Bose–Hubbard model on the zincblende lattice at filling 3

Each site of the infinite zincblende lattice (the diamond net, with A and B sites alternating) holds any number of bosons, n = b†b. An A site (1/2 of all) has 4 neighbours, and a B site has 4 neighbours.
H = −Σ_⟨ij⟩ K_ij + Σ u_i, with K_ij = b_i†b_j + h.c. and u = 50n(n − 1), to which B sites add 30n.
Bound e, the lowest energy per site at mean density ⟨n⟩ = 3.

Bounds and percentage ranges are rounded outwards (lower ends down, upper ends up). Gaps and other percentages come from the printed numbers.

Anderson's bound writes H as a sum of overlapping cluster Hamiltonians h, each at least its lowest level. A chemical potential handles the density: replacing u by v = u − 240n shifts e by −720. Each h conserves N = Σ n, so small N can be diagonalized (levels at or near the minimum are rounded down, to certified floors). For the tail of large N, h is bounded by a sum of one-site floors, since ±K_ij ≤ n_i + n_j.
A bond, from A to B, has h = −K₁₂ + ¼v₁ + ¼v₂. For N = 0…6 the lowest levels are 0, −60.131, −112.674, −148.068, −175.516, −186.229, −188.5114. For whole n the floor is 12.5n² − 73.5n ≥ 20n − 174 on A and 12.5n² − 66n ≥ 20n − 145.5 on B, so h ≥ 20N − 319.5, which is at least −179.5 from N = 7 on. So e ≥ 720 + 2 × (−188.5114) ≥ 342.977.

Trial states bound e from above. The best Gutzwiller product of one-site states that was found has n = 3. On-site energy 345 and hopping 0 give e ≤ 345.000. Products of clusters of 2 sites, holding 1/4 of the bonds, give 344.869. Those of 4 sites, holding 3/8 of the bonds, give 344.803. A pair gas starts from n = 3 everywhere, with energy 345. Exciting a bond to the normalized first-order correction to its two sites costs Δ = 83.49, with matrix element τ = 4.692. Let ψ be the square root of a distribution that excites disjoint bonds with weight y² each, y = 0.055. As ψ ≥ 0 and no off-diagonal element of H is positive, other hops can be dropped, and a bond that is excited with probability w adds at most w(Δ − 2τ/y). The monomer–dimer recursion gives w ≥ 0.002962. With 2 bonds per site that adds at most −0.516, so e ≤ 344.484.

In the table, a cluster's bonds first have equal weights within a class, each with its share of its ends. Then each u, n and bond gets its own weight. The chemical potential is optimized for every entry. Sectors up to the listed N are certified one by one, on symmetric states, which hold the lowest level by Perron–Frobenius. A star is all the bonds at one site. Gaps from the reweighted bounds to 344.484 are relative to T = 1.01, the size of the retained hopping energy in the pair gas.
clusters | sites | N ≤ | states in the largest sector | e ≥ (equal) | e ≥ (reweighted) | gap | seconds
bonds | 2 | 24 | 25 | 342.977 | 342.977 | 149% | 0.2
stars | 5, 5 | 24 | 1292 | 344.133 | 344.361 | 12% | 4
hexagons | 6 | 23 | 16744 | 343.950 | 343.950 | 53% | 4

Once averaged over the lattice's symmetries, a state has the same ⟨n⟩, ⟨u⟩ and ⟨K⟩ throughout each class, and reweighting exploits that. The optimum of the equally weighted stars has these uncertified averages:
part | averages | its best share of the class's u or K
α: 1 A site of degree 4 | ⟨n⟩ = 3.02, ⟨u⟩ = 306.15 | 0.83
β: 4 B sites of degree 1 | ⟨n⟩ = 3.00, ⟨u⟩ = 389.25 | 0.18
4 bonds α–β | ⟨K⟩ = 0.89 | 0.50
γ: 1 B site of degree 4 | ⟨n⟩ = 2.98, ⟨u⟩ = 386.66 | 0.82
δ: 4 A sites of degree 1 | ⟨n⟩ = 3.00, ⟨u⟩ = 301.60 | 0.17
4 bonds γ–δ | ⟨K⟩ = 0.88 | 0.50
After reweighting, ⟨u⟩ = 302.73 on A sites, ⟨u⟩ = 388.82 on B sites and ⟨K⟩ = 0.71 on bonds. Leaving the weights of n, of u or of the bonds unoptimized gives 344.214, 344.210 or 344.361. With all weights free, also making equivalent sites agree on every P(n) up to n = 6 adds nothing visible. Thus 344.361 ≤ e ≤ 344.484, and the Gutzwiller bound is too high by 51% to 64% of T.

With the hopping scaled by s, using reweighted stars:
s | e ≥ | Gutzwiller e ≤ | its largest |⟨b⟩|
1/4 | 344.965 | 345.000 | 0
1/2 | 344.855 | 345.000 | 0
3/4 | 344.659 | 345.000 | 0
5/4 | 343.945 | 345.000 | 0
3/2 | 343.394 | 345.000 | 0
2 | 341.826 | 344.500 | 0.80
As e is concave in s, the true hopping energy at s = 1 is at least (343.945 − 344.484)/0.25 = −2.156 and at most (344.484 − 344.855)/0.5 = −0.742.